Ising model on the pyrochlore lattice, with J₁, J₂, J₃′ and J₅

The infinite pyrochlore lattice has sites (0,0,0), (1,1,0), (1,0,1), (0,1,1), repeated with periods (2,2,0), (2,0,2) and (0,2,2), with metric R² = x² + y² + z². Each site has a spin σ = ±1, and H = Σ J σᵢσⱼ, counting each pair once, with couplings labelled by symmetry class.

class | R² | example | pairs per site
1 | 2 | (0,0,0) to (1,1,0) | 3
2 | 6 | (0,0,0) to (2,−1,1) | 6
3′ | 8 | (0,0,0) to (2,2,0), a site at its midpoint | 3
5 | 14 | (0,0,0) to (3,2,1) | 12

Bound the ground-state energy per site, E₀, for (J₁, J₂, J₃′, J₅) = (−4, −1, −1, 1), (5, −1, 1, −1), (−4, 1, 1, 1), (20, 5, 12, −1), (3, 3, 1, −1), (3, −1, −1, −1) and (4, 2, 2, 1).

With spatial averages C = ⟨σᵢσⱼ⟩, the energy per site is E = 3J₁C₁ + 6J₂C₂ + 3J₃′C₃′ + 12J₅C₅. An inequality that holds in every state of a small cluster can be averaged over all the cluster's symmetry images. That makes it a linear constraint on these moments in any configuration, periodic or not. Below, a, b, c, … are the values on a cluster's sites, in order, and brackets give the classes of their pairs. Each step adds a constraint that the last optimum violates, and minimizes E again. The steps were picked from a wider search, with the final certificate known.

For (−4, −1, −1, 1), E = −12C₁ − 6C₂ − 3C₃′ + 12C₅. Term by term, E ≥ −33 at the moments (C₁, C₂, C₃′, C₅) = (1, 1, 1, −1).
On the triangle a (0,0,0), b (1,1,0), c (3,2,1) [ab in class 1; bc in 2; ac in 5], ⟨(a−b+c)²⟩ = 3 − 2C₁ − 2C₂ + 2C₅ ≥ 1, as the sum is odd, so L₁ = 1 − C₁ − C₂ + C₅ ≥ 0. It was −2 at the last optimum; now linear programming gives E ≥ −21 at (1, −1, 1, −1).
On the triangle a (−2,−2,0), b (0,0,0), c (1,0,1) [bc in 1; ab in 3′; ac in 5], (a−b+c)² ≥ 1 gives L₂ = 1 − C₁ − C₃′ + C₅ ≥ 0. It was −2; now E ≥ −15 at (1, −1, −1, −1).
On (−1,−1,0), (0,0,0), (1,0,1) [ab, bc in 1; ac in 2], (a−b+c)² ≥ 1 gives L₃ = 1 − 2C₁ + C₂ ≥ 0. It was −2; now E ≥ −13 at (1/3, −1/3, −1/3, −1).
On (3,1,−2), (0,0,0), (2,3,1) [all pairs in class 5], (a+b+c)² ≥ 1 gives L₄ = 1 + 3C₅ ≥ 0. It was −2; now E ≥ −35/3 at (5/9, 1/9, 1/9, −1/3).
The certificate is E + 35/3 = 7L₁ + 3L₂ + L₃ + (2/3)L₄, in which no term is negative. From above, a search of periodic cells suggests σ = −1 only where z ≡ 0, 1, 2 mod 6 (12-site cell). Per cell 8 of 36, 32 of 72, 16 of 36 and 96 of 144 pairs are antiparallel, which matches the optimum, so E₀ = −35/3.
Relative to the ordering energy (a uniformly random configuration’s energy minus this one’s), 35/3, the gap went 183%, 80%, 29%, 11%, 0, and dropping one constraint reopens it to 80% (L₁), 23% (L₂), 11% (L₃) or 11% (L₄). For general couplings the multipliers are J₃′ − J₁ − 4J₂ on L₁, −3J₃′ on L₂, 2J₂ + J₃′ − J₁ on L₃ and (J₁ + 4J₂ + 2J₃′ + 12J₅)/3 on L₄. Varying J₂ alone, the proof holds for −3/2 ≤ J₂ ≤ 3/4. Below −3/2 the structure is beaten by σ = +1 everywhere, with moments (1, 1, 1, 1).

For (5, −1, 1, −1), E = 15C₁ − 6C₂ + 3C₃′ − 12C₅. With L₁ to L₄, E ≥ −36 at (−1, 1, −1, 1).
On (0,0,0), (1,1,0), (3,−2,1) [ab in 1; ac, bc in 5], (a+b−c)² ≥ 1 gives L₅ = 1 + C₁ − 2C₅ ≥ 0. It was −2; now E ≥ −24 at (−1, 1, −1, 0).
On (0,0,0), (1,1,0), (2,−1,1) [ab in 1; ac, bc in 2], (a+b−c)² ≥ 1 gives L₆ = 1 + C₁ − 2C₂ ≥ 0. It was −2; now E ≥ −18 at (−1, 0, −1, 0).
On (0,0,0), (1,1,0), (1,0,1) [all pairs in class 1], (a+b+c)² ≥ 1 gives L₇ = 1 + 3C₁ ≥ 0. It was −2; now E ≥ −14 at (−1/3, 1/3, −1, 1/3).
On (0,0,0), (2,2,0), (3,1,2) [bc in 2; ab in 3′; ac in 5], (a+b−c)² ≥ 1 gives L₈ = 1 − C₂ + C₃′ − C₅ ≥ 0. It was −2/3; now E ≥ −12 at (−1/3, 1/3, −1/3, 1/3).
The certificate is E + 12 = (9/2)L₅ + (3/2)L₆ + 3L₇ + 3L₈. Take σ = −1 only where 2x + y ≡ 0, 3 mod 4 (8-site cell). Per cell 16 of 24, 16 of 48, 16 of 24 and 32 of 96 pairs are antiparallel, which matches the optimum, so E₀ = −12.
Relative to the ordering energy, 12, the gap went 200%, 100%, 50%, 17%, 0, and dropping one constraint reopens it to 50% (L₅), 17% (L₆), 50% (L₇) or 17% (L₈). For general couplings the multipliers are (−3J₃′ − 12J₅)/2 on L₅, (−6J₂ − 3J₃′)/2 on L₆, J₁ + J₂ + J₃′ + 2J₅ on L₇ and 3J₃′ on L₈. Varying J₃′ alone, the proof holds for 0 ≤ J₃′ ≤ 2.

For (−4, 1, 1, 1), E = −12C₁ + 6C₂ + 3C₃′ + 12C₅. With L₁ to L₈, E ≥ −13 at (5/9, 1/9, −1, −1/3).
On (0,0,0), (1,1,0), (2,2,0) [ab, bc in 1; ac in 3′], (a−b+c)² ≥ 1 gives L₉ = 1 − 2C₁ + C₃′ ≥ 0. It was −10/9, but (0, −1, −1, −1/3) still reaches −13.
On the sites of L₈, (a+b+c)² ≥ 1 gives L₁₀ = 1 + C₂ + C₃′ + C₅ ≥ 0. It was −4/3; now E ≥ −11 at (1/3, −1/3, −1/3, −1/3).
The certificate is E + 11 = (9/2)L₃ + (7/2)L₄ + (3/2)L₉ + (3/2)L₁₀. Take σ = −1 only where y ≡ 0, 1 mod 4 (8-site cell). Per cell 8 of 24, 32 of 48, 16 of 24 and 64 of 96 pairs are antiparallel, which matches the optimum, so E₀ = −11.
Relative to the ordering energy, 11, the gap went 18%, 18%, 0, and dropping one constraint reopens it to 36% (L₃), 36% (L₄), 12% (L₉) or 18% (L₁₀). As C₁ = 1/3 − (1/4)L₃ − (1/12)L₄ − (1/4)L₉ + (1/4)L₁₀, any configuration within ε of E₀ has 1/3 − (1/6)ε ≤ C₁ ≤ 1/3 + (1/6)ε.

For (20, 5, 12, −1), E = 60C₁ + 30C₂ + 36C₃′ − 12C₅. With L₁ to L₁₀, E ≥ −70 at (−1/3, −1/3, −1, 1/3).
On the sites of L₉, (a+b+c)² ≥ 1 gives L₁₁ = 1 + 2C₁ + C₃′ ≥ 0. It was −2/3; now E ≥ −66 at (−1/3, −1, −1/3, 1/3).
On (2,2,0), (1,0,1), (3,1,2) [all pairs in class 2], (a+b+c)² ≥ 1 gives L₁₂ = 1 + 3C₂ ≥ 0. It was −2; now E ≥ −254/5 at (−1/15, −1/3, −13/15, 7/15).
On (0,0,0), (2,3,1), (3,1,2) [bc in 2; ab, ac in 5], (b+c−a)² ≥ 1 gives L₁₃ = 1 + C₂ − 2C₅ ≥ 0. It was −4/15; now E ≥ −50 at (0, −1/3, −1, 1/3).
On (0,0,0), (2,2,0), (1,0,1) [ac in 1; bc in 2; ab in 3′], (a+b+c)² ≥ 1 gives L₁₄ = 1 + C₁ + C₂ + C₃′ ≥ 0. It was −1/3; now E ≥ −46 at (−1/3, −1/3, −1/3, 1/3).
On a (2,1,−1), b (0,0,0), c (2,2,0), d (1,0,1), e (0,1,1) [ac, bd, be, de in 1; ab, ad, cd, ce in 2; ae, bc in 3′], ⟨(a+b+c+d+e)²⟩ = 5 + 8C₁ + 8C₂ + 4C₃′ ≥ 1, so L₁₅ = 1 + 2C₁ + 2C₂ + C₃′ ≥ 0. It was −2/3; now E ≥ −192/5 at (−1/5, 0, −3/5, 2/5).
On a (1,2,−1), b (0,0,0), c (2,2,0), d (1,0,1), e (3,1,2) [ac, bd in 1; ab, cd, ce, de in 2; ad, bc in 3′; ae, be in 5], ⟨(a+b+c+d−e)²⟩ = 5 + 4C₁ + 4C₃′ − 4C₅ ≥ 1, so L₁₆ = 1 + C₁ + C₃′ − C₅ ≥ 0. It was −1/5; now E ≥ −36 at (−1/3, 0, −1/3, 1/3).
The certificate is E + 36 = 9L₁₁ + 15L₁₅ + 12L₁₆. Take σ = −1 only at (0,0,0), (−2,2,0), (3,3,0), (1,0,1), (0,1,1), (3,2,1), (2,3,1), (0,−2,2), (1,−1,2), (−2,0,2), (−1,1,2), (0,−1,3), (−1,0,3), (2,1,3), (1,2,3), (1,1,4), with periods (4,4,0), (4,0,4), (0,4,4) (32-site cell). Per cell 48 of 96, 96 of 192, 96 of 96 and 192 of 384 pairs are antiparallel, and the moments are (0, 0, −1, 0), so E₀ = −36.
Relative to the ordering energy, 36, the gap went 94%, 83%, 41%, 39%, 28%, 6.7%, 0, and dropping one constraint reopens it to 17% (L₁₁), 28% (L₁₅) or 6.7% (L₁₆). The simpler choice of σ = −1 only at (0,0,0), (1,1,0), (0,4,0), (0,1,1), (3,2,1), (2,3,1), (1,3,2), (1,2,3), with periods (2,0,2), (2,4,−2), (−2,4,2) (16-site cell) has moments (−1/6, 1/6, −2/3, 1/6), so the certificate's nonzero term is L₁₅ = 1/3, and it lies 15·(1/3) = 5 above the lower bound.

For (3, 3, 1, −1), E = 9C₁ + 18C₂ + 3C₃′ − 12C₅. With L₁ to L₁₆, E ≥ −12 at (−1/3, −1/3, 1/3, 1/3).
On a (1,1,0), b (3,3,0), c (1,0,1), d (0,1,1), e (2,0,2) [ac, ad, cd, ce in 1; ae, de in 2; ab in 3′; bc, bd, be in 5], ⟨(a−b+c+d+e)²⟩ = 5 + 8C₁ + 4C₂ − 2C₃′ − 6C₅ ≥ 1, so L₁₇ = 2 + 4C₁ + 2C₂ − C₃′ − 3C₅ ≥ 0. It was −4/3; now E ≥ −34/3 at (−1/9, −1/3, −1/9, 1/3).
On a (2,1,−1), b (1,2,−1), c (0,0,0), d (1,1,0), e (2,2,0), f (1,0,1), g (0,1,1) [ab, ad, ae, bd, be, cd, cf, cg, de, df, dg, fg in 1; ac, af, bc, bg, ef, eg in 2; ag, bf, ce in 3′], ⟨(a+b+c+d+e+f+g)²⟩ = 7 + 24C₁ + 12C₂ + 6C₃′ ≥ 1, so L₁₈ = 1 + 4C₁ + 2C₂ + C₃′ ≥ 0. It was −2/9; now E ≥ −11 at (0, −1/3, −1/3, 1/3).
The certificate is E + 11 = 2L₁₂ + 6L₁₃ + (3/2)L₁₅ + (3/2)L₁₈. Take σ = −1 only at (0,2,−2), (1,3,−2), (0,3,−1), (0,0,0), (−2,2,0), (3,3,0), (1,0,1), (0,1,1), (3,2,1), (2,3,1), (−2,0,2), (−1,1,2), (−1,0,3), (2,1,3), (1,2,3), (1,1,4), with periods (0,4,0), (4,0,4), (4,0,−4) (32-site cell). Per cell 48 of 96, 128 of 192, 64 of 96 and 128 of 384 pairs are antiparallel, which matches the optimum, so E₀ = −11.
Relative to the ordering energy, 11, the gap went 9.1%, 3.0%, 0, and dropping one constraint reopens it to 24% (L₁₂), 21% (L₁₃), 3.0% (L₁₅) or 3.0% (L₁₈). For general couplings the multipliers are 2J₂ − 2J₃′ + 2J₅ on L₁₂, −6J₅ on L₁₃, (12J₃′ − 3J₁)/2 on L₁₅ and (3J₁ − 6J₃′)/2 on L₁₈. Varying J₃′ alone, the proof holds for 3/4 ≤ J₃′ ≤ 3/2.

For (3, −1, −1, −1), E = 9C₁ − 6C₂ − 3C₃′ − 12C₅. With L₁ to L₁₈, E ≥ −12 at (−1/7, 3/7, 1, 3/7).
The certificate is E + 12 = 6L₅ + 3L₆ + 3(1 − C₃′). Take σ = +1 everywhere. Per cell 0 of 12, 0 of 24, 0 of 12 and 0 of 48 pairs are antiparallel, and the moments are (1, 1, 1, 1), so E₀ = −12.
Relative to the ordering energy, 12, dropping one constraint reopens the gap to 24% (L₅) or 33% (L₆).

For (4, 2, 2, 1), E = 12C₁ + 12C₂ + 6C₃′ + 12C₅. With L₁ to L₁₈, E ≥ −10 at (0, −1/3, −1/3, −1/3).
On a (−1,0,−1), b (1,2,−1), c (−1,−1,0), d (0,0,0), e (1,1,0), f (2,2,0), g (1,0,1), k (0,1,1), l (1,−1,2), m (2,0,2), add these lines, whose means follow the arrows:
  2(de + dg + dk + eg + ek + gk) + ad + be + cd + ef + gl + gm → 18C₁
  ae + ak + bd + bk + cg + ck + dl + em + fg + fk + kl + km → 12C₂
  ag + bg + ce + df + dm + el → 6C₃′
  af + al + bc + bm + cm + fl → 6C₅
Over 2¹⁰ states the least sum is −6, so L₁₉ = 1 + 3C₁ + 2C₂ + C₃′ + C₅ ≥ 0. It was −1/3; now E ≥ −26/3 at (1/9, −1/3, −1/3, −1/3).
On a (0,0,0), b (2,2,0), c (3,2,1), d (1,−1,2), e (3,1,2), add:
  bc + ce → 2C₁
  ad + be → 2C₂
  ab + de → 2C₃′
  ac + ae + bd + cd → 4C₅
Over 2⁵ states the least sum is −2, so L₂₀ = 1 + C₁ + C₂ + C₃′ + 2C₅ ≥ 0. It was −2/9; now E ≥ −8 at (0, −1/3, 0, −1/3).
On a (2,1,−1), b (1,2,−1), c (0,0,0), d (1,1,0), e (2,2,0), f (3,3,0), g (1,0,1), k (0,1,1), l (3,2,1), m (2,3,1), o (2,0,2), p (3,1,2), r (0,2,2), s (1,3,2), add:
  4ab + 2(ad + ae + bd + be + dg + dk + el + em + gk + go + kr + lm + lp + ms + op + rs) → 36C₁
  4(ac + af + bc + bf) + 2(ag + al + bk + bm + do + dr + ep + es + gr + ko + ls + mp) → 40C₂
  4(ce + df) + 2(ak + am + bg + bl) → 16C₃′
  4(cl + cm + cp + cs + fg + fk + fo + fr) + 3(ar + as + bo + bp) → 44C₅
  ao + ap + br + bs − 2(os + pr) → 0, in a further class 4, with R² = 10
Over 2¹⁴ states the least sum is −24, so L₂₁ = 6 + 9C₁ + 10C₂ + 4C₃′ + 11C₅ ≥ 0. It was −1; now E ≥ −82/11 at (1/11, −1/3, −5/11, −5/33).
On a cluster of 19 sites, optimized weights (not listed), checked on all 2¹⁹ states, give L₂₂ = 73 + 108C₁ + 144C₂ + 69C₃′ + 90C₅ ≥ 0. It was −112/11; now E ≥ −986/135 at (−1/45, −79/405, −41/135, −97/405).
The certificate is E + 986/135 = (52/45)L₁₉ + (4/3)L₂₀ + (28/45)L₂₁ + (2/135)L₂₂. Take σ = −1 only where y ≡ 1 mod 2 (4-site cell). Per cell 8 of 12, 16 of 24, 0 of 12 and 32 of 48 pairs are antiparallel, and the moments are (−1/3, −1/3, 1, −1/3), so −986/135 ≤ E₀ ≤ −6. The gap, (4/3)·(2/3) + (2/135)·28 = 176/135, comes from L₂₀ = 2/3 and L₂₂ = 28. The search did not close it.
Relative to the ordering energy, 6, the gap went 67%, 44%, 33%, 24%, 22%, and dropping one constraint widens it to 24% (L₁₉), 30% (L₂₀), 29% (L₂₁) or 24% (L₂₂).

The searches whose results were kept took 5 s.